Choosing moments to bound the energy of a nine-site piece of the square lattice in the Hubbard model

The sites, with one orbital each, lie on a square grid:

 1   2   3
     4   5   6   7
         8
         9

The nine nearest-neighbour bonds are 1–2–3, 4–5–6–7, 8–9, 2–4, 3–5 and 5–8. The Hamiltonian is H = −Σ tᵢⱼhᵢⱼ + U Σ nᵢ↑nᵢ↓, where hᵢⱼ = Σσ (c†ᵢσ cⱼσ + h.c.) hops along a bond. The hopping tᵢⱼ is −0.3 on the diagonals 1–4, 2–5, 3–4, 3–6, 4–8 and 6–8, and 1 on the other bonds, with U = 3.

E₀ is the lowest energy of this finite lattice model with eight electrons. Which of 12 families of constraints raise a lower bound on it most cheaply?

Bounds are rounded outwards (lower ones down, upper ones up). Unless stated otherwise, gaps and percentages come from the printed numbers.

The one-electron levels are −1.979, −1.457, −1.219, −0.584, −0.256, 0.315, 0.895, 1.413 and 2.873, so eight free electrons close a shell below a gap of 0.328, at a total of −10.48. With the interaction, the best determinant found, with Sᶻ = 1, gives E₀ ≤ −5.727, and a Lanczos vector of spin 0 over 15,876 determinants gives E₀ ≤ −6.600. Their difference, 0.873, serves as the correlation energy.

A ground state makes the matrix ⟨A†B⟩ positive semidefinite for A, B in any list of operators, and has ⟨A†(Σnᵢ − 8)⟩ = 0, so the least ⟨H⟩ under these conditions is a lower bound. The first list has 1, cᵢσ, nᵢ, nᵢ↑nᵢ↓, cᵢ↑cᵢ↓, the spins Sᵢ and their adjoints. Averaging over spin rotations leaves 270 unknown moments, and the bound is −10.472. No state has the optimal moments found. They make site 2 empty, single and double with probabilities p₀ = 0.000, p₁ = 1.000 and p₂ = 0.000, for which Cauchy–Schwarz limits √(⟨h₁₂⟩² + ⟨h₂₃⟩² + ⟨h₂₄⟩²) to √(8p₁)(√p₀ + √p₂) = 0.00, yet they have √(1.456² + 1.166² + 0.579²) = 1.95.

At site 2 the equations of motion are
  [c₂↑, H] = −c₁↑ − c₃↑ − c₄↑ + 0.3c₅↑ + 3n₂↓c₂↑,
  [n₂↓c₂↑, H] = 3n₂↓c₂↑ − (n₂↓c₁↑ − S⁻₂c₁↓ + c†₁↓c₂↑c₂↓) − (n₂↓c₃↑ − S⁻₂c₃↓ + c†₃↓c₂↑c₂↓) − (n₂↓c₄↑ − S⁻₂c₄↓ + c†₄↓c₂↑c₂↓) + 0.3(n₂↓c₅↑ − S⁻₂c₅↓ + c†₅↓c₂↑c₂↓).
They suggest some of these 12 candidates, each taken together with adjoints, spin-rotated images and i ↔ j:
- Hubbard operators: nᵢ↓cᵢ↑ on the 9 sites
- spin-flip hops: c†ᵢ↑cⱼ↓ on the 9 nearest-neighbour bonds
- triplet pairs: cᵢ↑cⱼ↑ on the 9 nearest-neighbour bonds
- spin-dressed electrons: Sᶻᵢcⱼ↑ + S⁻ᵢcⱼ↓ on the 9 nearest-neighbour bonds
- charge-dressed electrons: nᵢcⱼ↑ on the 9 nearest-neighbour bonds
- pair-dressed holes: c†ⱼ↓cᵢ↑cᵢ↓ on the 9 nearest-neighbour bonds
- spin-3/2 operators: S⁺ᵢcⱼ↓ on the 9 nearest-neighbour bonds
- distant charge dressings: nᵢcₖ↑ on the 11 pairs i, k two bonds apart
- distant pairs: cᵢσ cₖσ′ on the 11 pairs i, k two bonds apart
- two-site density matrices: ρ ⪰ 0 on the 9 nearest-neighbour bonds
- three-site density matrices: ρ ⪰ 0 on the 13 connected triples
- stationarity conditions: ⟨[H, A†B]⟩ = 0, true of any eigenstate, for A and B of the form cᵢ↑ or nᵢ↓cᵢ↑

Each round tries every candidate left. The table gives the share of the remaining gap that it closes, and in brackets the moments that it adds. Of those that close at least 2% and a third of the round's largest share, the best per added moment is kept. A row ends when its family is kept. We stop after six rounds. Figures for sets whose bounds aren't printed use unrounded values.

candidate | round 1 | round 2 | round 3 | round 4 | round 5 | round 6
Hubbard operators | 77% (108) | 66% (81)
spin-flip hops | 8% (153) | 12% (135) | 2% (135) | 1% (109) | 0.1% (83) | <0.1% (83)
triplet pairs | 0% (36) | 4% (36) | 0% (36) | 0% (36) | 0% (23) | 0% (23)
spin-dressed electrons | 0% (284) | 35% (257) | 42% (383)
charge-dressed electrons | 39% (282) | 19% (255) | 11% (381) | 7% (574) | 9% (418) | 8% (418)
pair-dressed holes | 43% (262) | 18% (244) | 10% (370) | 11% (563) | 13% (420) | 13% (420)
spin-3/2 operators | 0% (201) | 5% (183) | <0.1% (183) | 4% (88) | 0.2% (88) | 0.2% (88)
distant charge dressings | 0.4% (365) | 1% (365) | 5% (456) | 3% (761) | 3% (657) | 3% (657)
distant pairs | 0.4% (209) | 9% (209) | 1% (187) | 2% (187) | 0% (174) | 0% (168)
two-site density matrices | 40% (27)
three-site density matrices | 66% (944) | 43% (917) | 24% (884) | 19% (741)
stationarity conditions | 0% (144) | 3% (135) | 4% (105) | 3% (105) | 5% (91)

round | added | moments | largest block | seconds for the kept set | E₀ ≥ | gap/correlation energy
1 | two-site density matrices | 297 | 18 | 0.2 | −8.927 | 267%
2 | Hubbard operators | 378 | 18 | 0.2 | −7.388 | 90%
3 | spin-dressed electrons | 761 | 36 | 0.6 | −7.060 | 53%
4 | three-site density matrices | 1502 | 36 | 2.8 | −6.972 | 43%
5 | stationarity conditions | 1593 | 36 | 3.2 | −6.954 | 41%
6 | pair-dressed holes | 2013 | 54 | 4.3 | −6.909 | 35%

The spin-dressed electrons work together with the two-site density matrices: they raise the bound by under 0.001 in round 1, but by 0.817 in round 2. Once the Hubbard operators are in, the gain from three-site density matrices falls from 1.001 to 0.187. Leaving one family out of the final set multiplies its gap by 1.00 (two-site density matrices), 1.86 (Hubbard operators), 1.57 (spin-dressed electrons), 1.27 (three-site density matrices), 1.05 (stationarity conditions) and 1.15 (pair-dressed holes).

Here are some uncertified moments of the optima found, beside the trial state's. Some spin correlations are left out.

moment | round 1 | round 2 | round 6 | trial state
⟨n₁⟩ | 0.936 | 0.902 | 0.879 | 0.890
⟨n₂⟩ | 1.018 | 0.880 | 0.908 | 0.920
⟨n₃⟩ | 0.884 | 0.850 | 0.796 | 0.724
⟨n₄⟩ | 0.940 | 0.898 | 0.864 | 0.847
⟨n₅⟩ | 0.974 | 0.869 | 0.899 | 0.924
⟨n₁↑n₁↓⟩ | 0.026 | 0.034 | 0.048 | 0.077
⟨n₂↑n₂↓⟩ | 0.068 | 0.106 | 0.116 | 0.125
⟨n₃↑n₃↓⟩ | 0.014 | 0.044 | 0.047 | 0.053
⟨n₄↑n₄↓⟩ | 0.009 | 0.032 | 0.047 | 0.047
⟨n₅↑n₅↓⟩ | 0.030 | 0.094 | 0.120 | 0.145
⟨h₁₂⟩ | 1.149 | 1.143 | 1.140 | 1.231
⟨h₂₃⟩ | 1.067 | 1.018 | 0.998 | 1.143
⟨h₂₄⟩ | 0.960 | 0.787 | 0.676 | 0.349
⟨h₃₅⟩ | 0.878 | 0.751 | 0.770 | 0.714
⟨h₄₅⟩ | 0.800 | 0.800 | 0.853 | 0.991
⟨S₁·S₂⟩ | – | – | −0.287 | −0.308
⟨S₂·S₃⟩ | – | – | −0.189 | −0.229
⟨S₂·S₄⟩ | – | – | −0.071 | 0.020
⟨S₃·S₅⟩ | – | – | −0.087 | −0.051

The mean occupations per one-electron orbital, each rounded on its own, are:

level | round 1 | round 2 | round 6 | trial state
−1.979 | 1.974 | 1.913 | 1.888 | 1.866
−1.457 | 1.983 | 1.848 | 1.821 | 1.829
−1.219 | 1.819 | 1.843 | 1.814 | 1.806
−0.584 | 1.732 | 1.192 | 1.356 | 1.652
−0.256 | 0.332 | 0.671 | 0.597 | 0.313
0.315 | 0.021 | 0.294 | 0.214 | 0.193
0.895 | 0.032 | 0.167 | 0.171 | 0.163
1.413 | 0.099 | 0.069 | 0.103 | 0.119
2.873 | 0.007 | 0.003 | 0.037 | 0.057

With the multipliers checked in interval arithmetic, the families kept give −6.909 ≤ E₀ ≤ −6.600. For other values of U, here is the bracket with the first list and Hubbard operators, and the share of it that one more family closes.

U | −8 | −2 | 1 | 2 | 4 | 8 | 16
E₀ ≤ | −34.882 | −14.984 | −8.830 | −7.557 | −5.902 | −4.446 | −3.562
E₀ ≥ | −35.758 | −15.456 | −9.075 | −8.160 | −7.021 | −5.992 | −5.307
spin-flip hops | 0.2% | 0% | 0% | 0% | 0% | 0% | 0%
triplet pairs | 0% | 0% | 0% | 0% | 0% | 0% | 0%
spin-dressed electrons | 16% | 24% | 52% | 49% | 49% | 54% | 58%
charge-dressed electrons | 28% | 24% | 22% | 20% | 21% | 27% | 38%
pair-dressed holes | 21% | 14% | 9% | 8% | 7% | 5% | 2%
spin-3/2 operators | 0% | 0% | 0% | 0% | 0% | 0% | 0%
distant charge dressings | 8% | 16% | 11% | 8% | 6% | 8% | 12%
distant pairs | 0% | 0% | 0% | 0% | 0% | 0% | 0%
two-site density matrices | 2% | 1% | 8% | 10% | 17% | 35% | 59%
three-site density matrices | 29% | 18% | 27% | 30% | 38% | 56% | 73%
stationarity conditions | 2% | 1% | 1% | 1% | 2% | 2% | 1%